Two-sided Dirac bounds for an inner electron in a screened Nd atom

In the continuum in three dimensions (ħ = c = 1, unit mass), the radial Dirac equations are G′ + κG/r = (1 + E − V)F and F′ − κF/r = (1 − E + V)G, with V = −0.438/(r(1 + 0.019r)²). This is a rounded one-electron model for Z = 60, with mc² taken as 511 keV. The less singular solution is taken at r = 0. Bound the lowest level above −1 for κ = −3 (3d5/2) and κ = 2 (3d3/2). Errors are relative to the binding energy 1 − E.

Bounds are rounded outwards (lower ones down, upper ones up). Errors come from the printed numbers.

Eliminating F shows that Q = ∫[(G′ + κG/r)²/(1 + E − V) + (1 − E + V)G²] dr vanishes on an eigenfunction. Its denominator is positive for E > −1, as V ≤ 0. Completing the square with any guess y(r) for −F/G gives Q ≥ ∫(1 + y²)(L − E)G² dr, where L = V + (1 − y² + y′ − 2κy/r)/(1 + y²). So E ≥ inf L. Since Q falls as E rises, any G with Q < 0 at a trial energy under 1 puts a level below it (Talman's minimax). Averages are taken in G². From a simple start, and with coefficients from convex optimization, each step adds the term that does best and can be rounded and proved in interval arithmetic, with near ties going to the shorter formula. A few of the others, picked by rank, are compared with it, using unrounded and uncertified optima. The tables give L at a few radii, the lower bound's error, and the time to round and prove it. Errors are measured from the middle of a validated node count's interval.

Take κ = −3 (3d5/2). As V ≥ −0.438/r, E ≥ √(1 − (0.438/3)²) ≥ 0.98928 (685%).
1. With y = 0.021 + 2.62/(50 + r), y′ + 6y/r = 0.126/r + 13.1(60 + r)/(r(50 + r)²) and L ≥ 0.9986261, tightest at r ≈ 30.
2. Adding e^(−0.01r) removes 96% of the error. That gain would be 98% as large with 1/(100 + r) and 71% with r/(1 + r). With y = 0.02248 + 2.79/(50 + r) − 0.004812e^(−0.01r), y′ + 6y/r = 0.13488/r + 13.95(60 + r)/(r(50 + r)²) + 0.00004812(r − 600)e^(−0.01r)/r and L ≥ 0.99863444, tightest at r ≈ 18 and 44.
3. Adding r e^(−0.02r) removes 95% of the error. That gain would be 97% as large with e^(−0.02r) and 61% with 1/(20 + r). With y = 0.02305 + 2.646/(50 + r) − 0.00256967e^(−0.01r) − 0.000026216r e^(−0.02r), y′ + 6y/r = 0.1383/r + 13.23(60 + r)/(r(50 + r)²) + 0.0000256967(r − 600)e^(−0.01r)/r + 0.00000052432(r − 350)e^(−0.02r) and L ≥ 0.998634771, tightest at r ≈ 13, 29 and 58.
A node count gives 0.9986347887 < E < 0.9986347889.
step | L(10) | L(20) | L(32) | L(49) | L(80) | error | time
1 | 0.9986549 | 0.9986318 | 0.9986264 | 0.9986393 | 0.9986829 | 0.64% | 90 ms
2 | 0.99863757 | 0.99863447 | 0.99863461 | 0.99863450 | 0.99863768 | 0.026% | 0.1 s
3 | 0.998634817 | 0.998634778 | 0.998634773 | 0.998634779 | 0.998635024 | 0.0013% | 0.3 s
G = r³ e^(−0.11r) has ⟨V⟩ ≈ −0.00735225 and ⟨0.11²/(1.99868 − V)⟩ ≈ 0.00603186, whose sum is below −0.00132, so E ≤ 0.99868 (3.3%). G = r^(5/2) e^(−0.089r) has ⟨V⟩ ≈ −0.007080512 and ⟨(0.5/r + 0.089)²/(1.9986427 − V)⟩ ≈ 0.005723156, whose sum is below −0.0013573, so E ≤ 0.9986427 (0.58%). The Schrödinger equation gives about 0.9986537, rest mass included, which these bounds exclude even without the node count.

Take κ = 2 (3d3/2).
1. With y = −0.59 + 0.592r/√(100 + r²), y′ − 4y/r = 2.36/r − 2.368(75 + r²)/(100 + r²)^(3/2) and L ≥ 0.99811, tightest at r ≈ 7.8 and 29.
2. Adding r/(1 + r²) removes 75% of the error. That gain would be 98% as large with r/(1 + r). With y = −0.23 + 0.2576r/√(100 + r²) − 1.28r/(1 + r²), y′ − 4y/r = 0.92/r − 1.0304(75 + r²)/(100 + r²)^(3/2) + 1.28(3 + 5r²)/(1 + r²)² and L ≥ 0.99847, tightest at r ≈ 28 and ∞.
3. Adding r/(2500 + r²) removes 69% of the error. That gain would be 98% as large with r e^(−0.02r). With y = −0.15 + 0.1768r/√(100 + r²) − 1.519r/(1 + r²) + 0.544r/(2500 + r²), y′ − 4y/r = 0.6/r − 0.7072(75 + r²)/(100 + r²)^(3/2) + 1.519(3 + 5r²)/(1 + r²)² − 2.72(1500 + r²)/(2500 + r²)² and L ≥ 0.998554, tightest at r ≈ 12 and 26.
A node count gives 0.99859143 < E < 0.99859144.
step | L(10) | L(19) | L(31) | L(48) | L(80) | error | time
1 | 0.99893 | 0.99866 | 0.99813 | 0.99866 | 0.99937 | 34% | 90 ms
2 | 0.99858 | 0.99861 | 0.99848 | 0.99861 | 0.99872 | 8.6% | 0.3 s
3 | 0.998626 | 0.998563 | 0.998557 | 0.998557 | 0.998558 | 2.7% | 0.4 s
G = r³ e^(−0.11r) has ⟨V⟩ ≈ −0.00735225 and ⟨(5/r − 0.11)²/(1.99864 − V)⟩ ≈ 0.00599216, whose sum is below −0.00136, so E ≤ 0.99864 (3.4%). G = r^2.47 e^(−0.0896r) has ⟨V⟩ ≈ −0.007302839 and ⟨(4.47/r − 0.0896)²/(1.9985986 − V)⟩ ≈ 0.005901387, whose sum is below −0.0014014, so E ≤ 0.9985986 (0.51%).

Without the node counts, the best bounds above put E(2) − E(−3) between −0.046 and −0.018 keV, which fixes the sign of this spin–orbit splitting.